First stop band of a dielectric stack of four layers

An infinite stack of period 1 has thicknesses d = 0.1, 0.1, 0.7 and 0.1 and permittivities ε = 1, 9, 5 and 9. Let ν be the period over the vacuum wavelength, and λ = (2πν)². At normal incidence −(p u′)′ = λ w u, with p = 1 and w = ε. Bound the edges ν₁ and ν₂ of the first gap.

Bounds are rounded outwards (lower ones down, upper ones up). Percentages come from the printed numbers, and those after “at least” are rounded down.

The edges are the two lowest antiperiodic eigenvalues λⱼ = 1/xⱼ, and by Hadamard's theorem the period's transfer matrix has (2 + tr T)/4 = Π(1 − λxⱼ). A layer with r = d/p, m = wd and φ² = λrm multiplies (u, pu′) by [[cos φ, r sin φ/φ], [−λm sin φ/φ, cos φ]]. The running product T is a power series with exact rational coefficients, shown here cut short and rounded:

through layer | r | m | T₁₁ | T₁₂ | T₂₁ | T₂₂
1 | 0.1 | 0.1 | 1 − 0.005λ + 4.1667×10⁻⁶λ² | 0.1 − 0.00016667λ | −0.1λ + 0.00016667λ² | 1 − 0.005λ + 4.1667×10⁻⁶λ²
2 | 0.1 | 0.9 | 1 − 0.06λ + 0.00073333λ² | 0.2 − 0.0066667λ | −λ + 0.022667λ² | 1 − 0.14λ + 0.0020667λ²
3 | 0.7 | 3.5 | 1 − 1.985λ + 0.62604λ² | 0.9 − 0.6355λ | −4.5λ + 2.8868λ² | 1 − 2.065λ + 0.73284λ²
4 | 0.1 | 0.9 | 1 − 2.48λ + 1.0111λ² | 1 − 0.884λ | −5.4λ + 4.8893λ² | 1 − 2.92λ + 1.4102λ²

The full, unrounded product has
(2 + tr T)/4 ≈ 1 − 1.35 λ + 0.6053333 λ² − 0.1078937 λ³ + 0.01022156 λ⁴ − 0.0005983152 λ⁵ + …

The xⱼ are the Green's operator's eigenvalues, all positive, and Newton's identities give its traces sₙ = Σ xⱼⁿ:
s₁ = Σr Σm/4 = 1×5.4/4 = 1.35
s₂ ≈ 1.35 s₁ − 0.6053333 × 2 ≈ 0.6118334
s₃ ≈ 1.35 s₂ − 0.6053333 s₁ + 0.1078937 × 3 ≈ 0.3324562
s₄ ≈ 1.35 s₃ − 0.6053333 s₂ + 0.1078937 s₁ − 0.01022156 × 4 ≈ 0.1832230
s₅ ≈ 1.35 s₄ − 0.6053333 s₃ + 0.1078937 s₂ − 0.01022156 s₁ + 0.0005983152 × 5 ≈ 0.1013097

Since x₁ ≤ s₁, ν₁ ≥ 0.136 (Lyapunov, Krein). The ratio sₙ/sₙ₋₁ bounds x₁ from below, being a weighted mean of the xⱼ. Likewise the roots of (s₃ − xs₂)(s₅ − xs₄) = (s₄ − xs₃)² are Ritz values, and bound x₁ and x₂ from below. From these s₂ to s₅, x² − 0.680098x + 0.0700840 ≈ 0, so x₁ ≥ 0.55347 and x₂ ≥ 0.126. Each leaves less of s₅ for the other: x₁⁵ + x₂⁵ ≤ s₅, with x₂ ≤ x₁, gives x₁ ≤ 0.63257 and x₂ ≤ 0.548. The exact traces confirm all four. Without rounding, in terms of ν = 1/(2π√x), and ending at other traces, against a true gap of about 0.009937 (uncertified, from the roots of 2 + tr T):

last trace | ν₁ | ν₂ | share of the gap proved
1 | ≥ 0.136 | ≥ 0.193 | none
2 | [0.179, 0.237] | ≥ 0.214 | none
3 | [0.191, 0.216] | ≥ 0.214 | none
4 | [0.196, 0.215] | [0.214, 0.813] | none
5 | [0.200, 0.214] | [0.215, 0.448] | 10.1%
6 | [0.203, 0.214] | [0.215, 0.265] | 10.1%
7 | [0.2082, 0.2117] | [0.2174, 0.2249] | 57.4%
8 | [0.20989, 0.21036] | [0.2195, 0.2206] | 92.0%
9 | [0.210097, 0.210151] | [0.21999, 0.22013] | 99.0%

Nine traces take 11 ms and forbid 0.210151 < ν < 0.21999, a band 4.6% as wide as its central frequency. By their upper bounds, the two edges supply at least 42% and 38% of s₁, and 56% and 42% of s₃. The travel time is Σ√(rm) ≈ 0.1000 + 0.3000 + 1.565 + 0.3000, so Bragg's condition gives ν ≈ 0.221, above the gap.